The best shape of cluster for the pair-hopping model on the zigzag ladder at n = 1

Spin-½ electrons move on an infinite one-dimensional lattice. The bonds are of two types:
  α (first neighbours): j–(j+1)
  β (second neighbours): j–(j+2)
Each site has four bonds.

  H = Σ_bonds [−t T_ij − W P_ij],

with T_ij = Σ_σ (c†_iσ c_jσ + h.c.), n_i = n_i↑ + n_i↓ and P_ij = c†_i↑ c†_i↓ c_j↓ c_j↑ + h.c. Here t = 1 and W = 0.5. There is n = 1 electron per site, and e is the ground-state energy per site.

Which of these clusters of five sites gives the highest lower bound on e?
  (a) 0 1 3 5 7
  (b) 0 2 3 5 7
  (c) 0 1 3 5 6
  (d) 0 1 3 4 6
  (e) 0 1 2 4 6
  (f) 0 2 3 4 6
  (g) 0 1 2 4 5
  (h) 0 1 2 3 5
  (i) 0 1 2 3 4

Bounds are rounded outwards (lower ones down, upper ones up). Gaps come from the printed numbers.

Averaging a ground state over the lattice's symmetries keeps its energy and gives equivalent terms equal means. So if a cluster operator h has the same total coefficient, for each type of term, as one cell of H − μ Σ n_i, then e − μ = ⟨h⟩, which is at least the lowest level λ of h over all sectors of particle number and Sᶻ. Each bound has its own best μ, and a cluster's means refer to a mixture of the lowest states of h with the right density. A cell has one α bond and one β bond, so with the sites numbered as listed, equal weights are:
cluster | bonds | shape | weight of a bond (α, β) | of a site
(a) | α 12, β 23 34 45 | path | 1, 1/3 | 1/5
(b) | α 23, β 12 34 45 | path | 1, 1/3 | 1/5
(c) | α 12 45, β 23 34 | path | 1/2, 1/2 | 1/5
(d) | α 12 34, β 23 45 | path | 1/2, 1/2 | 1/5
(e) | α 12 23, β 13 34 45 | triangle, two dangling sites | 1/2, 1/3 | 1/5
(f) | α 23 34, β 12 24 45 | triangle, two dangling sites | 1/2, 1/3 | 1/5
(g) | α 12 23 45, β 13 34 | triangle, two dangling sites | 1/3, 1/2 | 1/5
(h) | α 12 23 34, β 13 24 45 | two triangles, one dangling site | 1/3, 1/3 | 1/5
(i) | α 12 23 34 45, β 13 24 35 | three triangles | 1/4, 1/3 | 1/5

Upper bounds come from trial states. Uncorrelated sites, filled at random, have energy 0. A BCS state (on-site pair amplitudes up to 0.17) gives e ≤ −1.6852. Matrix-product states of bond dimension 16, 40 and 100 give e ≤ −1.6318, −1.6924 and −1.7074. A gap is the distance from a lower bound to −1.7074, relative to the energy 1.7074 gained over the uncorrelated sites.

Each bound is at its best μ. N lists the particle numbers in one optimal mixture, with uncertified probabilities.
cluster | equal weights | optimized weights | gap | N | seconds
(a) | −3.3828 | −3.0843 | 81% | 4 (0.50), 6 (0.50) | 0.2
(b) | −3.2028 | −2.9946 | 75% | 4 (0.50), 6 (0.50) | 0.1
(c) | −2.9990 | −2.9990 | 76% | 4 (0.50), 6 (0.50) | <0.1
(d) | −2.9990 | −2.9135 | 71% | 4 (0.50), 6 (0.50) | 0.1
(e) | −2.6301 | −2.2976 | 35% | 4 (0.50), 6 (0.50) | 0.2
(f) | −2.5502 | −2.2719 | 33% | 4 (0.50), 6 (0.50) | 0.1
(g) | −2.5632 | −2.3020 | 35% | 4 (0.50), 6 (0.50) | 0.3
(h) | −2.2468 | −2.0861 | 22% | 4 (0.50), 6 (0.50) | 0.3
(i) | −2.1008 | −1.9943 | 17% | 4 (0.50), 6 (0.50) | 0.2

Cluster (i) is best either way. Here a cluster with more bonds always gives the better optimized bound. Reweighting helps (e) most, by 0.3325.

The weights of (a), at μ = 0, round to
  h = −T_12 − 0.86 T_23 − 0.09 T_34 − 0.05 T_45 − 0.5 P_12 − 0.46 P_23 − 0.02 P_34 − 0.02 P_45.
With 0, 1, 2, … electrons the lowest levels are about 0.00, −1.32, −2.91, −2.99, −3.084, −3.080, −3.084, −2.99, −2.91, −1.32, 0.00. The proved minimum gives e ≥ −3.0844. A separate certificate, not shown, has less rounded coefficients, and its own minimum over all particle numbers gives −3.0843.

The weights of (h), at μ = 0.94, round to
  h = −0.28 T_12 − 0.34 T_23 − 0.38 T_34 − 0.29 T_13 − 0.48 T_24 − 0.23 T_45 − 0.02 P_12 − 0.04 P_23 − 0.44 P_34 + 0.04 P_13 − 0.33 P_24 − 0.21 P_45 − 0.12 n_1 − 0.32 n_2 − 0.32 n_3 − 0.15 n_4 − 0.03 n_5.
The levels are about 0.00, −1.19, −2.54, −2.75, −3.029, −3.002, −3.023, −2.97, −2.95, −2.32, −1.88. The proved minimum gives e ≥ −3.0292 + 0.94 = −2.0892. A separate certificate with less rounded coefficients gives −2.0861.

For (i), at μ = 0.1, h is the sum over rows of the coefficient times the average of the operators.
operators | equal share | mean at equal shares (uncertified) | optimized coefficient, rounded
T_ij on α bonds, total −1:
  T_12, T_45 | 1/2 | 1.05 | −0.34
  T_23, T_34 | 1/2 | 0.56 | −0.66
T_ij on β bonds, total −1:
  T_13, T_35 | 2/3 | 1.10 | −0.72
  T_24 | 1/3 | 0.99 | −0.28
P_ij on α bonds, total −0.5:
  P_12, P_45 | 1/2 | 0.26 | 0.28
  P_23, P_34 | 1/2 | 0.14 | −0.78
P_ij on β bonds, total −0.5:
  P_13, P_35 | 2/3 | 0.26 | −0.42
  P_24 | 1/3 | 0.26 | −0.08
n_i, total −0.1:
  n_1, n_5 | 2/5 | 1.15 | 0.16
  n_2, n_4 | 2/5 | 0.94 | −0.11
  n_3 | 1/5 | 0.81 | −0.15
The levels are about 0.00, −0.94, −2.070, −2.077, −2.094, −2.080, −2.095, −1.75, −1.45, −0.73, −0.20. The proved minimum gives e ≥ −2.0949 + 0.1 = −1.9949. A separate certificate with less rounded coefficients gives −1.9943. Equal weights let ⟨T_12⟩ exceed ⟨T_23⟩ by 0.49, and the optimum brings both to about 0.70.

The gap 0.2869 of (i) splits among the terms of H by the difference of their uncertified means:
term | coefficient per site | mean in the bound | in the best trial state | part of the gap
T_ij on α bonds | −1 | 0.7042 | 0.6316 | 0.073
T_ij on β bonds | −1 | 1.0534 | 0.8780 | 0.175
P_ij on α bonds | −0.5 | 0.1940 | 0.1784 | 0.008
P_ij on β bonds | −0.5 | 0.2792 | 0.2175 | 0.031

Two shapes can share H, each adding its own λ. Pairing (i) with (a), (b), (c), (d), (e), (f), (g) or (h) gains nothing at this precision.

Result: −1.9943 ≤ e ≤ −1.7074, a gap of 17%. The lower bound comes from the separate certificate for cluster (i). The best mean-field energy found, −1.6852, is too high by 0.0222 to 0.3091.

With W tripled, the optimized bounds become (a) −3.8077, (b) −3.6827, (c) −3.7135, (d) −3.5757, (e) −3.0572, (f) −2.9775, (g) −3.0455, (h) −2.8215 and (i) −2.6591, so the lead is unchanged.